Ground-state bootstrap of a chain of quartic oscillators

On the whole of ℝ³, with ħ = 1, H = ½(p_x² + p_y² + p_z²) + V and
  V = 0.25(x⁴ + y⁴ + z⁴) − 0.5(xy + yz).
Bound the ground energy E₀ on both sides.

Bounds, including derived ones, are rounded outwards (lower ones down, upper ones up). Widths and growth factors come from the printed numbers, and keep two significant digits.

Expanded, V = 0.25x⁴ + 0.25y⁴ + 0.25z⁴ − 0.5xy − 0.5yz. The ground state is invariant under (x, y, z) → (−x, −y, −z) and (x, z) → (z, x). The partial derivatives of V are
  V_x = x³ − 0.5y
  V_y = y³ − 0.5x − 0.5z
  V_z = z³ − 0.5y
Stationarity, ⟨[H, O]⟩ = 0, gives
  O = xp_x: ⟨p_x²⟩ = ⟨x⁴⟩ − 0.5⟨xy⟩
  O = yp_y: ⟨p_y²⟩ = ⟨y⁴⟩ − 0.5⟨xy⟩ − 0.5⟨yz⟩
  O = xp_y − yp_x: −⟨x³y⟩ + ⟨xy³⟩ − 0.5⟨x²⟩ − 0.5⟨xz⟩ + 0.5⟨y²⟩ = 0
  O = yp_z − zp_y: −⟨y³z⟩ + ⟨yz³⟩ + 0.5⟨xz⟩ − 0.5⟨y²⟩ + 0.5⟨z²⟩ = 0
So E₀ = ⟨ε⟩, with ε = 0.75x⁴ + 0.75y⁴ + 0.75z⁴ − xy − yz.

Every state has ⟨O†O⟩ ≥ 0, and the ground state also has ⟨O†[H, O]⟩ ≥ 0, as O cannot lower its energy. For O = ∂_x + W, with a polynomial W, these are ⟨P⟩ ≥ 0 and ⟨N⟩ ≥ 0, where
  P = xV_x + W² − W_x, N = ½V_xx − 2WV_x + 0.5|∇W|², and likewise in the other variables.

From below:
  O = ∂_x + 0.8x − 0.3y − 0.1z: P₁ = x⁴ + 0.64x² − 0.98xy − 0.16xz + 0.09y² + 0.06yz + 0.01z² − 0.8
  O = ∂_y − 0.3x + 0.8y − 0.3z: P₂ = y⁴ + 0.09x² − 0.98xy + 0.18xz + 0.64y² − 0.98yz + 0.09z² − 0.8
  O = ∂_z − 0.1x − 0.3y + 0.8z: P₃ = z⁴ + 0.01x² + 0.06xy − 0.16xz + 0.09y² − 0.98yz + 0.64z² − 0.8
  ε − 0.5P₁ − 0.5P₂ − 0.5P₃ = 0.25x⁴ + 0.25y⁴ + 0.25z⁴ − 0.37x² − 0.05xy + 0.07xz − 0.41y² − 0.05yz − 0.37z² + 1.2
This equals 0.68 + vᵀGv, where the positive pivots of G's Gaussian elimination show that it is a sum of squares:
  v = (z², yz, y², xz, xy, x², 1), G = [0.25, 0, −0.011, 0, 0.015, −0.012, −0.185; 0, 0.022, 0, −0.015, 0.019, 0.015, −0.025; −0.011, 0, 0.25, −0.019, 0, −0.011, −0.205; 0, −0.015, −0.019, 0.024, −0.015, 0, 0.035; 0.015, 0.019, 0, −0.015, 0.022, 0, −0.025; −0.012, 0.015, −0.011, 0, 0, 0.25, −0.185; −0.185, −0.025, −0.205, 0.035, −0.025, −0.185, 0.52], pivots ≈ 0.25, 0.022, 0.25, 0.012, 0.0044, 0.21, 0.020
Hence E₀ ≥ 0.68.

From above:
  O = ∂_x + 1.8x − 0.1y: N₄ = −3.6x⁴ + 0.2x³y + 1.5x² + 1.8xy − 0.1y² + 1.625
  O = ∂_y − 0.1x + 1.8y − 0.1z: N₅ = 0.2xy³ − 3.6y⁴ + 0.2y³z − 0.1x² + 1.8xy − 0.2xz + 1.5y² + 1.8yz − 0.1z² + 1.63
  O = ∂_z − 0.1y + 1.8z: N₆ = 0.2yz³ − 3.6z⁴ − 0.1y² + 1.8yz + 1.5z² + 1.625
  −ε − 0.26N₄ − 0.26N₅ − 0.26N₆ = 0.186x⁴ − 0.052x³y − 0.052xy³ + 0.186y⁴ − 0.052y³z − 0.052yz³ + 0.186z⁴ − 0.364x² + 0.064xy + 0.052xz − 0.338y² + 0.064yz − 0.364z² − 1.2688
This equals −1.87 + vᵀGv:
  v = (z², yz, y², xz, xy, x², 1), G = [0.186, −0.026, −0.01, 0, 0.01, −0.01, −0.182; −0.026, 0.02, −0.026, −0.01, 0.01, 0.01, 0.032; −0.01, −0.026, 0.186, −0.01, −0.026, −0.01, −0.169; 0, −0.01, −0.01, 0.02, −0.01, 0, 0.026; 0.01, 0.01, −0.026, −0.01, 0.02, −0.026, 0.032; −0.01, 0.01, −0.01, 0, −0.026, 0.186, −0.182; −0.182, 0.032, −0.169, 0.026, 0.032, −0.182, 0.6012], pivots ≈ 0.19, 0.016, 0.14, 0.0088, 0.0092, 0.089, 0.015
Hence E₀ ≤ 1.87.

Give weight 1 to x, y and z and weight 2 to each momentum. Both conditions, for all O up to a total weight, and stationarity, for products of two such O, form a semidefinite program in the moments. Its least and greatest ⟨H⟩ bound E₀, and its duals are checked exactly. The width between the bounds is relative to the zero-point energy, E₀ − min V ≈ 1.56.

constraints | free moments | lower | upper | width | seconds
⟨V⟩ with position moments only | 13 | −0.3536 | none | — | 0.03
weight 2, without ⟨O†[H, O]⟩ ≥ 0 | 12 | 0.73 | none | — | 0.03
weight 2 (13 operators) | 12 | 0.73 | 1.81 | 0.69 | 0.06
weight 3 (32 operators) | 32 | 1.2053 | 1.276 | 0.045 | 0.2
weight 4 (71 operators) | 65 | 1.210932 | 1.2123 | 8.8×10⁻⁴ | 1
weight 5 (140 operators) | 129 | 1.21096964 | 1.2109731 | 2.2×10⁻⁶ | 7
weight 6 (259 operators) | 225 | 1.21096977 | 1.21096981 | 2.6×10⁻⁸ | 85

Trial states give E₀ ≤ 1.263 (Hartree product) and E₀ ≤ 1.21096979 (24 oscillator states a variable). The bootstrap's upper bound passes the first at weight 4.

With constraints left out at weight 4, each bound's distance from the opposite end of the best interval, [1.21096977, 1.21096979], grows by the factor in brackets:

restriction | lower | upper
no O above weight 2 mixes variables | 1.21042 (×15) | 1.2165 (×4.2)
no O above weight 2 mixes three variables | 1.210931 (×1.0) | 1.2124 (×1.1)
⟨O†O⟩ only without momenta | 0.95 (×6900) | 1.36 (×110)
⟨O†[H, O]⟩ ≥ 0 only to weight 3, stationarity kept | 1.2053 (×150) | 1.276 (×49)
no O of weight 4 acts on x or z | 1.2074 (×94) | 1.252 (×31)

The same constraints bound other means. The further columns are uncertified.

mean of | certified at weight 4 | a loose optimum at weight 2, without ⟨O†[H, O]⟩ ≥ 0 | Hartree product state
x² | [0.4802, 0.4822] | 0.77 | 0.46
y² | [0.5043, 0.5072] | 0.89 | 0.46
xy | [0.1095, 0.1117] | 0.37 | 0 within 10⁻⁴
xz | [0.0339, 0.0356] | 0.20 | 0 within 10⁻⁴
x⁴ | [0.6172, 0.6189] | 0.59 | 0.56
p_x² | [0.56244, 0.56309] | 0.41 | 0.56

O = 0.79x + y + 0.79z − 0.04x³ − 0.03x²y − 0.01x²z − 0.01xz² − 0.03yz² − 0.04z³ has zero mean, ⟨O[H, O]⟩ ≤ 0.9989 and ⟨O²⟩ ≥ 1.3345, so E₁ − E₀ ≤ 0.749 (diagonalization gives 0.737). The variance of y is at least 0.504, so the dipole sum rule makes its polarizability at least 4 × 0.504² ≥ 1.016. The harmonic approximation min V + ½Σω, with min V ≈ −0.354 and ω ≈ 1.16, 1.34, 1.72, gives 1.756, which is provably too high.